Classical Heisenberg spins on the half-garnet lattice, with J₁, J₂, J₃, J₄ and J₄′

The infinite half-garnet lattice has sites (3,0,−2), (2,1,0), (−2,3,0), (0,2,1), (1,0,2), (0,−2,3), repeated with periods (4,4,4), (4,−4,4) and (−4,4,4), with metric R² = x² + y² + z². Each site has a classical unit vector S in three dimensions, and H = Σ J Sᵢ·Sⱼ, counting each pair once, with couplings labelled by symmetry class.

class | R² | example | pairs per site
1 | 6 | (2,1,0) to (0,2,1) | 2
2 | 20 | (2,1,0) to (−2,3,0) | 2
3 | 22 | (−2,3,0) to (1,0,2) | 2
4 | 38 | (6,3,0) to (1,0,2) | 4
4′ | 38 | (−6,1,0) to (0,2,1) | 2

Bound the ground-state energy per site, E₀, for (J₁, J₂, J₃, J₄, J₄′) = (12, −8, −3, 5, −6), (5, 3, −1, 5, −2), (−3, 1, 2, 1, −1) and (−6, 2, 1, −1, 1).

Decimal bounds are rounded outwards (lower ones down, upper ones up). The field that saturates the spins is rounded up, and gaps come from the printed bounds.

The Luttinger–Tisza method relaxes |S| = 1 on every site to ⟨|S|²⟩ = 1 on average. The energy is then a quadratic form in Fourier modes, so E₀ ≥ min λ(k), where λ is the lowest eigenvalue of Λ = ½ Σ J e^(ik·r), summed over the separations r from one sublattice to another. Here k·r = ux + vy + wz, and the sublattices are those of (0,2,1), (1,0,2), (2,1,0), (0,−2,3), (3,0,−2) and (−2,3,0). The entries of Λ are too long to list.

Symmetric points of the zone, with some exact eigenvalues, are:
k₁ = (0°, 0°, 0°): 2J₂ − J₁ − J₃ − 2J₄ − J₄′ (×2), −2J₂ (×3), 2J₁ + 2J₂ + 2J₃ + 4J₄ + 2J₄′
k₂ = (45°, 0°, 0°): J₁ − J₃ − 2J₄ + J₄′ (×3), J₃ + 2J₄ − J₁ − J₄′ (×3)
k₃ = (22.5°, 22.5°, 0°): J₂ − J₁ − J₄′, 2J₄ − J₂ − J₃, and four more
k₄ = (22.5°, 22.5°, 22.5°): J₃ + J₄′ − J₁ − 2J₄ (×2), and four more

For (12, −8, −3, 5, −6), in terms of each class's mean C = ⟨Sᵢ·Sⱼ⟩, the energy per site is E = 24C₁ − 16C₂ − 6C₃ + 20C₄ − 12C₄′ ≥ −78. A squared sum of the spins a, b, c, … of a cluster is never negative, and averaging it over the cluster's symmetry images constrains these means. Brackets give the classes of its pairs. Elaborate squares can do better than simple ones, but are listed only where they match the best bound from λ.
On the equilateral triangle a (2,1,0), b (0,2,1), c (1,0,2) [all pairs in class 1], ⟨|a + b + c|²⟩ = 3 + 6C₁, so L₁ = 1 + 2C₁ ≥ 0.
On the 5-site cluster a (6,3,0), b (0,2,1), c (0,6,3), d (6,5,4), e (3,0,6) [ad, bc in class 2; be, de in 4; ab, cd in 4′; ac, ae, bd, ce in a further class 7″, with R² = 54], L₂ = ⟨|b + d + e − a − c|²⟩ = 5 − 4C₂ + 4C₄ − 4C₄′ ≥ 0.
On the tetrahedron a (2,1,0), b (−2,3,0), c (1,0,2), d (−1,4,2) [ac, bd in 1; ab, cd in 2; ad, bc in 3], ⟨|a − b + c − d|²⟩ = 4 + 4C₁ − 4C₂ − 4C₃, so L₃ = 1 + C₁ − C₂ − C₃ ≥ 0.
On (3,0,−2), (−2,3,0), (0,−2,3) [all pairs in class 4], ⟨|a + b + c|²⟩ = 3 + 6C₄, so L₄ = 1 + 2C₄ ≥ 0.
On the tetrahedron a (2,1,0), b (6,3,0), c (0,2,1), d (1,0,2) [ac, ad, cd in 1; ab in 2; bd in 4; bc in 4′], L₅ = ⟨|a − b + 2c + d|²⟩ = 7 + 10C₁ − 2C₂ − 2C₄ − 4C₄′ ≥ 0. So E + 34 = 4L₁ + 2L₂ + 6L₃ + 7L₄ + L₅ ≥ 0.
In floating point, λ = −29, −1, −23.6483, −31 at the symmetric points. The least found is −31.0230, at k = (23.1°, 21.9°, 21.9°). A grid of N steps along each reciprocal period misses at most B(2π/N)²/8, where B sums bounds on Λ's second derivatives in those phases. With B = 2061/32, the grids N = 8, 64, 8192 (refined only where needed, in interval arithmetic) have the least λ = −31, −31.0109, −31.0230, and so prove E₀ ≥ −36.0, −31.089, −31.0231, in 4 s. The eigenvector there would need |S|² = (0.42, 1.58, 0.42, 1.58, 0.42, 1.58) on the sublattices.
Coplanar spins at azimuth k·r + φ on the site at r (one φ for each sublattice), with k = (0°, 0°, 0°), φ = (0°, 120°, −120°, 0°, 120°, −120°), all at polar angle 90° (as whenever none is given), have C = (−1/2, 1, −1/2, −1/2, −1/2) and E = −29. Noncoplanar spins with k = (0°, 0°, 12.4°), φ = (180°, −90°, 90°, 0°, −90°, 90°) and polar angles (10.5°, 118.5°, 118.5°, 10.5°, 118.5°, 118.5°) have C = (−0.49351, 0.88829, −0.40603, −0.48544, −0.32904) and E ≤ −29.3810. Noncoplanar spins, optimized in the 24-site cell with periods (8,8,0), (8,0,8), (0,8,8) (directions not listed), have C = (−0.4815124, 0, 0.4750795, −0.4750795, 0.4815124) and E ≤ −29.6865. So −31.0231 ≤ E₀ ≤ −29.6865. Relative to the size of the upper bound, the gaps were 163% (bonds), 15% (squares) and 4.5% (Luttinger–Tisza). The lower bound used only ⟨|S|²⟩ = 1, so it holds for every mode. The uniform mode has eigenvalue 10, so at magnetization M, E ≥ −31.0231 + 41.0231M², and a field h ≥ 82.05, which adds −hM, saturates the spins.

For (5, 3, −1, 5, −2), E = 10C₁ + 6C₂ − 2C₃ + 20C₄ − 4C₄′ ≥ −42.
On a (3,0,−2), b (2,1,0), c (−2,3,0), d (0,2,1), e (1,0,2), f (0,−2,3) [ab, bd, be, cd, de, ef in 1; ae, bc, df in 2; ad, bf, ce in 3; ac, af, cf in 4], ⟨|a + b + c + d + e + f|²⟩ = 6 + 12C₁ + 6C₂ + 6C₃ + 6C₄, so L₆ = 1 + 2C₁ + C₂ + C₃ + C₄ ≥ 0.
On the tetrahedron a (2,1,0), b (−2,3,0), c (0,2,1), d (1,0,2) [ac, ad, bc, cd in 1; ab in 2; bd in 3], L₇ = ⟨|a + 2b + c − d|²⟩ = 7 + 2C₁ + 4C₂ − 4C₃ ≥ 0. So E + 24 = 2L₁ + 9L₄ + 2L₆ + L₇ + 4(1 − C₄′) ≥ 0.
Here λ = −6, −6, −17.6301, −18 at the symmetric points. The least found is −18.8623, at k = (22.5°, 22.5°, 15.9°). With B = 603/16, the grids N = 8, 64, 8192 have the least λ = −18.5999, −18.8589, −18.8623, and so prove E₀ ≥ −21.6, −18.905, −18.8624, in 8 s. The eigenvector there would need |S|² = (0, 1.0787, 1.0787, 1.6852, 1.0787, 1.0787) on the sublattices.
Coplanar spins with k = (18.7°, −18.7°, 26.3°), φ = (0°, 105°, −15°, 180°, 15°, −105°) have C = (−0.379130, −0.159247, 0.651227, −0.466889, 0.436293) and E ≤ −17.1321. Noncoplanar spins, optimized in the 24-site cell with periods (4,4,4), (−4,12,−4), (−4,−4,12) (directions not listed), have C = (−0.35072, −0.42045, 0.77261, −0.42354, 0.35691) and E ≤ −17.4735. So −18.8624 ≤ E₀ ≤ −17.4735. The gaps were 140% (bonds), 37% (squares) and 7.9% (Luttinger–Tisza).

For (−3, 1, 2, 1, −1), E = −6C₁ + 2C₂ + 4C₃ + 4C₄ − 2C₄′ ≥ −18.
On the sites of L₃, ⟨|b + c − a − d|²⟩ = 4 − 4C₁ − 4C₂ + 4C₃, so L₈ = 1 − C₁ − C₂ + C₃ ≥ 0.
On the tetrahedron a (4,2,−1), b (2,1,0), c (−2,3,0), d (0,2,1) [ab, bd, cd in 1; ad, bc in 2; ac in 4′], ⟨|b + c − a − d|²⟩ = 4 − 6C₁ + 4C₂ − 2C₄′, so L₉ = 2 − 3C₁ + 2C₂ − C₄′ ≥ 0.
On a (3,0,−2), b (2,1,0), c (−2,3,0), d (0,2,1), e (1,0,2) [ab, bd, be, cd, de in 1; ae, bc in 2; ad, ce in 3; ac in 4], ⟨|b + c + e − a − 2d|²⟩ = 8 − 12C₁ + 6C₃ − 2C₄, so L₁₀ = 4 − 6C₁ + 3C₃ − C₄ ≥ 0.
On the tetrahedron a (3,0,−2), b (2,1,0), c (−2,3,0), d (0,−2,3) [ab in 1; bc in 2; bd in 3; ac, ad, cd in 4], L₁₁ = ⟨|a + b + c + 2d|²⟩ = 7 + 2C₁ + 2C₂ + 4C₃ + 10C₄ ≥ 0.
On the tetrahedron a (3,0,−2), b (6,3,0), c (0,2,1), d (1,0,2) [cd in 1; ad in 2; ab, ac in 3; bd in 4; bc in 4′], L₁₂ = ⟨|a + 2b − c + d|²⟩ = 7 − 2C₁ + 2C₂ + 2C₃ + 4C₄ − 4C₄′ ≥ 0. So E + 103/12 = (7/6)L₈ + L₉ + (1/3)L₁₀ + (1/3)L₁₁ + (1/4)L₁₂ ≥ 0.
Here λ = −2, −8, −4.5311, −2.7321 at the symmetric points. The least found is −8.2761, at k = (39.8°, 0°, 0°). With B = 57/4, the grids N = 8, 64, 8192 have the least λ = −8.1422, −8.2745, −8.27609, and so prove E₀ ≥ −9.25, −8.292, −8.2761, in 4 s. The eigenvector there would need |S|² = (0.763, 1.474, 0.763, 0.763, 1.474, 0.763) on the sublattices.
Coplanar spins with k = (45°, −5.7°, 0°), φ = (0°, 45°, −45°, 180°, −45°, 45°) have C = (0.35637, −0.03984, −0.65506, −0.45515, 0.60962) and E ≤ −7.8779. Noncoplanar spins with periods (8,0,0), (0,8,0), (0,0,8), pointing along [0,1,−1] at (2,1,0); [1,0,−1] at (0,2,1); [1,1,0] at (1,0,2); [−1,1,0] at (3,0,−2); [0,−1,−1] at (−2,3,0); [1,0,1] at (0,−2,3); [−1,0,−1] at (4,2,−1); [1,−1,0] at (−1,4,2); [0,1,1] at (2,−1,4); [−1,−1,0] at (5,4,−2); [0,−1,1] at (−2,5,4); [−1,0,1] at (4,−2,5), have C = (1/2, 0, −1/2, −1/2, 1/2) and E = −8. So −8.2761 ≤ E₀ ≤ −8. The gaps were 125% (bonds), 7.3% (squares) and 3.5% (Luttinger–Tisza).

For (−6, 2, 1, −1, 1), E = −12C₁ + 4C₂ + 2C₃ − 4C₄ + 2C₄′ ≥ −24.
On the sites of L₁₀, ⟨|2b + c − a − d − e|²⟩ = 8 − 12C₁ + 6C₂ − 2C₄, so L₁₃ = 4 − 6C₁ + 3C₂ − C₄ ≥ 0.
On the tetrahedron a (3,0,−2), b (2,1,0), c (−2,3,0), d (0,2,1) [ab, bd, cd in 1; bc in 2; ad in 3; ac in 4], ⟨|a − b − c + d|²⟩ = 4 − 6C₁ + 2C₂ + 2C₃ − 2C₄, so L₁₄ = 2 − 3C₁ + C₂ + C₃ − C₄ ≥ 0.
On (6,3,0), (0,2,1), (1,0,2) [bc in 1; ac in 4; ab in 4′], L₁₅ = ⟨|a + b − c|²⟩ = 3 − 2C₁ − 2C₄ + 2C₄′ ≥ 0.
On the tetrahedron a (4,2,−1), b (2,1,0), c (−2,3,0), d (1,0,2) [ab, bd in 1; bc in 2; ad, cd in 3; ac in 4′], L₁₆ = ⟨|2a − b + c + d|²⟩ = 7 − 6C₁ − 2C₂ + 6C₃ + 4C₄′ ≥ 0. So E + 106/11 = (10/11)L₁₃ + (16/11)L₁₄ + (9/11)L₁₅ + (1/11)L₁₆ ≥ 0.
Here λ = −8, −4, −7.6847, −8.4641 at the symmetric points. The least found is −8.4921, at k = (24.1°, 20.9°, 20.9°). With B = 255/16, the grids N = 8, 64, 8192 have the least λ = −8.4641, −8.4915, −8.492096, and so prove E₀ ≥ −9.7, −8.511, −8.4921, in 20 s. The eigenvector there would need |S|² = (0.42, 1.58, 0.42, 1.58, 0.42, 1.58) on the sublattices.
Collinear spins with k = (0°, 0°, 0°), φ = (0°, 0°, 0°, 0°, 0°, 0°) have C = (1, 1, 1, 1, 1) and E = −8. Noncoplanar spins with k = (24°, 24°, 24°), φ = (0°, 0°, 0°, 0°, 0°, 0°) and polar angles (52.6°, 52.6°, 52.6°, 30.1°, 30.1°, 30.1°) have C = (0.82658, 0.49761, 0.59738, 0.45809, 0.22003) and E ≤ −8.1260. Noncoplanar spins, optimized in the 24-site cell with periods (8,8,0), (8,0,8), (0,8,8) (directions not listed), have C = (0.67732, 0, 0.17905, −0.17905, −0.67732) and E ≤ −8.4081. So −8.4921 ≤ E₀ ≤ −8.4081. The gaps were 185% (bonds), 15% (squares) and 1.0% (Luttinger–Tisza).